Counting the levels of the cut-off Coulomb potential

In the continuum in three dimensions, H = −½∇² + V(r) in atomic units, with V(r) = −1/(r + 0.5). For E = −0.008, −0.014 and −0.03, limit the number N(ℓ) of levels below E with angular momentum ℓ, and the total Σ(2ℓ + 1)N(ℓ).

Limits and their constants are rounded outwards to the digits shown (lower ones down, upper ones up), before being turned into whole counts. The tables' limits and the percentages come from the printed numbers.

In t = ln r, N(ℓ) counts the levels of −d²/dt² − q below −λ², where λ = ℓ + ½ and q = r²(E − V)/0.5. At E = −0.008, q = 2r²/(0.5 + r) − 0.016r², which peaks at r ≈ 62 and vanishes at 125. As q ≤ 61.51 ≤ 8.5², only ℓ ≤ 7 can count (Hardy). Each nodal interval needs its own share of ∫q₊^p dt, where q₊ = max(q, 0) (Bargmann for p = 1, otherwise Glaser–Martin–Grosse–Thirring):
∫q₊ dt ≈ 119.48, times 1/2, gives N ≤ 59.74/λ
∫q₊² dt ≈ 4972.0, times 3/16, gives N ≤ 932.3/λ³
∫q₊⁴ dt ≈ 1.29514×10⁷, times 945/8192, gives N ≤ 1494100/λ⁷
∫√q₊ dt ≈ 22.838, times 2/π, gives N ≤ 14.54, as V is monotonic (Calogero–Cohn)
Solvable wells in t, with y ∝ r^b, give both limits. Morse's c + A(2y − y²) has ⌈(√A − √(λ² − c))/|b| − ½⌉ levels. A negative count means none. Interval arithmetic proves:
(a) Aimed at ℓ = 0, y = r/62 allows q ≥ −1.66 + 63(2y − y²), so N ≥ ⌈7.437 − √(λ² + 1.66)⌉.
(b) Aimed at ℓ = 5, y = r/62 allows q ≤ 1.67 + 60(2y − y²), so N ≤ ⌈7.246 − √(λ² − 1.67)⌉ for λ² > 1.67.
(c) Aimed at ℓ = 0, y = r/68 allows q ≤ 66(2y − y²), so N ≤ ⌈7.625 − λ⌉.
The table has the three integral limits that depend on λ, which are to be rounded down, and the lettered ones, which are to be rounded up. Then come the range that all the limits prove, Calogero and Cohn's included, and the true N from a validated node count.
ℓ | p=1 | p=2 | p=4 | (a) | (b) | (c) | proved | N
0 | 119.5 | 7460 | 192000000 | 6.05 | none | 7.13 | 7–8 | 7
1 | 39.9 | 277 | 87500 | 5.45 | 6.49 | 6.13 | 6–7 | 6
2 | 23.9 | 59.7 | 2450 | 4.62 | 5.11 | 5.13 | 5–6 | 5
3 | 17.1 | 21.8 | 233 | 3.70 | 3.994 | 4.13 | 4 | 4
4 | 13.3 | 10.3 | 39.99 | 2.75 | 2.94 | 3.13 | 3 | 3
5 | 10.9 | 5.61 | 9.82 | 1.78 | 1.90 | 2.13 | 2 | 2
6 | 9.20 | 3.40 | 3.05 | 0.81 | 0.88 | 1.13 | 1 | 1
7 | 7.97 | 2.21 | 1.12 | −0.18 | −0.14 | 0.13 | 0 | 0
The total, 140, is bracketed by 7 + 18 + 25 + 28 + 27 + 22 + 13 = 140 and 8 + 21 + 30 + 28 + 27 + 22 + 13 = 149. For ℓ ≤ 7, Bargmann alone allows 919, and all the integrals 423. Numerically, as λ rises from ½, N drops at λ ≈ 1.08, 2.21, 3.26, 4.29, 5.31, 6.33 and 7.34. These have Σλ ≈ 29.82 and Σλ³ ≈ 924.5, which are 50% and 99% of their Lieb–Thirring limits, 59.74 and 932.3.

At E = −0.014, q = r²(4/(1 + 2r) − 0.028), which peaks at r ≈ 36 and vanishes at 70.9. As q ≤ 34.73 ≤ 6.5², only ℓ ≤ 5 can count. The integrals are about 66.463, 1569.8, 1306500 and 16.777, so N ≤ 33.24/λ, 294.4/λ³, 150800/λ⁷ and 10.69.
(a) Aimed at ℓ = 4, y = r/36 allows q ≥ −2.4 + 37(2y − y²), so N ≥ ⌈5.582 − √(λ² + 2.4)⌉.
(b) Aimed at ℓ = 0, y = r/33 allows q ≥ −0.68 + 32(2y − y²), so N ≥ ⌈5.156 − √(λ² + 0.68)⌉.
(c) Aimed at ℓ = 0, y = r/36 allows q ≤ 35(2y − y²), so N ≤ ⌈5.417 − λ⌉.
ℓ | p=1 | p=2 | p=4 | (a) | (b) | (c) | proved | N
0 | 66.5 | 2360 | 19400000 | 3.95 | 4.19 | 4.92 | 5 | 5
1 | 22.2 | 87.3 | 8830 | 3.42 | 3.44 | 3.92 | 4 | 4
2 | 13.3 | 18.9 | 248 | 2.64 | 2.52 | 2.92 | 3 | 3
3 | 9.50 | 6.87 | 23.5 | 1.75 | 1.56 | 1.92 | 2 | 2
4 | 7.39 | 3.24 | 4.04 | 0.82 | 0.58 | 0.92 | 1 | 1
5 | 6.05 | 1.77 | 0.991 | −0.14 | −0.41 | −0.08 | 0 | 0
The total is exactly 5 + 12 + 15 + 14 + 9 = 55.

At E = −0.03, q = r²(4/(1 + 2r) − 0.06), which peaks at r ≈ 17 and vanishes at 32.8. As q ≤ 15.7 ≤ 4.5², only ℓ ≤ 3 can count. The integrals are about 29.126, 313.48, 53526 and 10.831, so N ≤ 14.57/λ, 58.78/λ³, 6175/λ⁷ and 6.90.
(a) Aimed at ℓ = 2, y = r/17 allows q ≥ −2.5 + 18(2y − y²), so N ≥ ⌈3.742 − √(λ² + 2.5)⌉.
(b) Aimed at ℓ = 0, y = r/15 allows q ≥ −0.8 + 15(2y − y²), so N ≥ ⌈3.372 − √(λ² + 0.8)⌉.
(c) Aimed at ℓ = 0, y = r/17 allows q ≤ 16(2y − y²), so N ≤ ⌈3.500 − λ⌉.
ℓ | p=1 | p=2 | p=4 | (a) | (b) | (c) | proved | N
0 | 29.2 | 471 | 791000 | 2.08 | 2.34 | 3.00 | 3 | 3
1 | 9.72 | 17.5 | 362 | 1.56 | 1.62 | 2.00 | 2 | 2
2 | 5.83 | 3.77 | 10.2 | 0.78 | 0.71 | 1.00 | 1 | 1
3 | 4.17 | 1.38 | 0.96 | −0.10 | −0.25 | 0.00 | 0 | 0
The total is exactly 3 + 6 + 5 = 14.